Ground state of a quantum graph with four independent loops and six Dirichlet ends

The wires are AB, AC, AD, BE, CE, CF, DE, FG, FH, FI, GI, HK, IJ, JK, BO, DO, GO, HO, JO, KO of length 1. On each, the Hamiltonian is −d²/dx². At an end marked O, ψ = 0. At the vertices A to K, ψ is continuous and its outgoing slopes add up to zero. Bound the lowest level λ₁.

Bounds are rounded outwards (lower ones down, upper ones up), and the tabulated energies are rounded up. Gaps come from the printed bounds.

The total length is 20, and every point has two routes to O that share no wire, so rearrangement onto an interval gives λ₁ ≥ π²/400 ≥ 0.0246.

The torsion function w solves −w″ = 1. Its vertex values, named after the vertices, obey Σ(own − neighbour's)/ℓ = Σℓ/2, summed over a vertex's wires, of lengths ℓ:

6A − 2B − 2C − 2D = 3
−2A + 6B − 2E = 3
−2A + 6C − 2E − 2F = 3
−2A + 6D − 2E = 3
−2B − 2C − 2D + 6E = 3
−C + 4F − G − H − I = 2
−2F + 6G − 2I = 3
−2F + 6H − 2K = 3
−2F − 2G + 6I − 2J = 3
−2I + 6J − 2K = 3
−2H − 2J + 6K = 3

So (A, B, C, D, E, F, G, H, I, J, K) = (78, 61, 85, 61, 78, 72, 55, 46, 66, 44, 39)/18.

wire | ℓ | w, with x from the first end | maximum | ∫w | ∫w²
AB | 1 | 13/3 − 4x/9 − x²/2 | 13/3 at A | 71/18 | 15.63
AC | 1 | 13/3 + 8x/9 − x²/2 | 4.7284 at x = 8/9 | 83/18 | 21.28
AD | 1 | 13/3 − 4x/9 − x²/2 | 13/3 at A | 71/18 | 15.63
BE | 1 | 61/18 + 13x/9 − x²/2 | 13/3 at E | 71/18 | 15.63
CE | 1 | 85/18 + x/9 − x²/2 | 4.7284 at x = 1/9 | 83/18 | 21.28
CF | 1 | 85/18 − 2x/9 − x²/2 | 85/18 at C | 40/9 | 19.80
DE | 1 | 61/18 + 13x/9 − x²/2 | 13/3 at E | 71/18 | 15.63
FG | 1 | 4 − 4x/9 − x²/2 | 4 at F | 65/18 | 13.12
FH | 1 | 4 − 17x/18 − x²/2 | 4 at F | 121/36 | 11.47
FI | 1 | 4 + x/6 − x²/2 | 4.014 at x = 1/6 | 47/12 | 15.35
GI | 1 | 55/18 + 10x/9 − x²/2 | 11/3 at I | 31/9 | 11.90
HK | 1 | 23/9 + x/9 − x²/2 | 2.562 at x = 1/9 | 22/9 | 5.99
IJ | 1 | 11/3 − 13x/18 − x²/2 | 11/3 at I | 113/36 | 9.98
JK | 1 | 22/9 + 2x/9 − x²/2 | 2.469 at x = 2/9 | 43/18 | 5.71
BO | 1 | 61/18 − 26x/9 − x²/2 | 61/18 at B | 16/9 | 4.12
DO | 1 | 61/18 − 26x/9 − x²/2 | 61/18 at D | 16/9 | 4.12
GO | 1 | 55/18 − 23x/9 − x²/2 | 55/18 at G | 29/18 | 3.38
HO | 1 | 23/9 − 37x/18 − x²/2 | 23/9 at H | 49/36 | 2.40
JO | 1 | 22/9 − 35x/18 − x²/2 | 22/9 at J | 47/36 | 2.20
KO | 1 | 13/6 − 5x/3 − x²/2 | 13/6 at K | 7/6 | 1.75

For a positive function, the least value of −w″/w is a lower bound (Barta), so λ₁ ≥ 1/max w ≥ 0.2114. As a trial state, w gives λ₁ ≤ ∫w/∫w² ≈ 60.75/216.4, at most 0.2808.

Grounding one more vertex (ψ = 0 there) gives a lowest level of at most λ₂. The new torsion function peaks at 3.119 for A, 3.412 for B, 2.505 for C, 3.412 for D, 3.119 for E, 3 for F, 3.934 for G, 4.139 for H, 3.829 for I, 4.350 for J and 4.437 for K. With C grounded it has A = 3/2, B = 3/2, D = 3/2, E = 3/2, F = 732/353, G = 715/353, H = 1247/706, I = 1767/706, J = 674/353, K = 609/353 and peaks on FI, so Barta gives λ₂ ≥ 0.399.

With more digits, the energy of w is 60.750/216.38 ≈ 0.2808, and its variance is 20/216.38 − 0.2808² ≈ 0.0136. Temple's bound is 0.2808 − 0.0136/(0.399 − 0.2808), so λ₁ ≥ 0.1657, no better than Barta's 0.2114. Each further step solves −v″ = w and replaces w by v. The table gives its energy and variance, and Temple's bound both with λ₂ ≥ 0.399 and with λ₂ ≥ 0.55, which an exact count of levels proves.

step | upper | variance | lower, with 0.399 | with 0.55 | smaller gap/upper | time so far
1 | 0.2808 | 0.0136 | 0.1657 | 0.2302 | 18% | <1 ms
2 | 0.2737 | 0.000464 | 0.2699 | 0.2720 | 0.62% | 3 ms
3 | 0.27265 | 9.0×10⁻⁵ | 0.27193 | 0.27232 | 0.12% | 7 ms
4 | 0.2724116 | 2.13×10⁻⁵ | 0.272243 | 0.272334 | 0.028% | 9 ms